A local average in the three-state Potts ferromagnet in a field on the Shastry–Sutherland lattice

The infinite Shastry–Sutherland lattice has sites A, B, C and D in each cell (x,y). The bonds are A–B, A–B(−1,0), A–C, A–C(0,−1), A–D(−1,−1), B–C, B–D, B–D(0,−1), C–D, C–D(−1,0) and their translates, where a bare letter means cell 0. Each site has a colour a, b or c. δᵢⱼ is 1 for equal colours, uᵢ is 1 for colour a, and both are otherwise 0. The Boltzmann weight has a factor (3/2)^δᵢⱼ for each bond and (4/3)^uᵢ for each site. Bound ⟨uᵢ⟩ on site A, averaged over the lattice's symmetries, in any periodic Gibbs state.

Bounds are rounded outwards (lower ones down, upper ones up), and the gaps between them come from the printed numbers.

Averaging over lattice symmetries and exchanging b and c keeps a state Gibbs. In a Gibbs state any finite set of free sites has Boltzmann probabilities given its boundary (the Dobrushin–Lanford–Ruelle equations), but the boundary's distribution is unknown. So any quantity's average lies between its least and greatest conditional mean, and terms that average to zero by symmetry may be added to it first. The tables give these conditional means, with one boundary state for each distinct row of means, and in each ⟨X⟩ is the wanted average.

Let site 0 = A be free, with the boundary 1 = B, 2 = B(−1,0), 3 = C, 4 = C(0,−1), 5 = D(−1,−1). Take X = u₀ and Y = (u₁ + u₂ + u₃ + u₄ + u₅)/5. By symmetry ⟨X⟩ = ⟨Y⟩.
boundary | odds a:b:c | X | Y | X + (11/4)(X − Y) | X + 2(X − Y)
aaaaa | 81:8:8 | 81/97 | 1 | 0.381 | 0.505
aaaab | 27:6:4 | 27/37 | 4/5 | 0.536 | 0.589
aaabb | 18:9:4 | 18/31 | 3/5 | 0.527 | 0.542
aaabc | 3:1:1 | 3/5 | 3/5 | 0.600 | 3/5
aabbb | 24:27:8 | 24/59 | 2/5 | 0.425 | 0.420
aabbc | 4:3:2 | 4/9 | 2/5 | 0.567 | 0.533
abbbb | 32:81:16 | 32/129 | 1/5 | 327/860 | 0.344
abbbc | 16:27:12 | 16/55 | 1/5 | 0.541 | 0.473
abbcc | 8:9:9 | 4/13 | 1/5 | 0.604 | 0.523
bbbbb | 128:729:96 | 128/953 | 0 | 0.504 | 0.403
bbbbc | 64:243:72 | 64/379 | 0 | 0.633 | 0.507
bbbcc | 32:81:54 | 32/167 | 0 | 0.719 | 0.575
X + (11/4)(X − Y) is least at abbbb, so ⟨X⟩ ≥ 327/860. X + 2(X − Y) is greatest at aaabc, so ⟨X⟩ ≤ 3/5.

Using every such identity gives a linear program for the boundary states' probabilities. Each row below adds one set of free sites, which replaces any that it contains. Gaps are relative to |⟨uᵢ⟩ − 1/3|, the distance from random states, which is 0.194 at the last row's midpoint.
region added | unknowns | ⟨uᵢ⟩ ≥ | ⟨uᵢ⟩ ≤ | gap | time
each single site | 70 | 0.441 | 0.584 | 74% | 0.01 s
D(−1,−1), A | 116 | 0.470 | 0.570 | 52% | 0.02 s
B(−1,0), A | 1,210 | 0.510 | 0.545 | 18% | 2 s

In row 2, the range is [0.156, 0.816] from one region and its own symmetries alone, [0.415, 0.579] with identities between single sites and [0.447, 0.579] with those between pairs. With the weight (3/2)^(δᵢⱼ) changed to w^(δᵢⱼ), row 2 gives [0.419, 0.424] at w = 8/7, [0.435, 0.451] at w = 5/4, [0.131, 0.915] at w = 2 and [0.007, 0.993] at w = 3.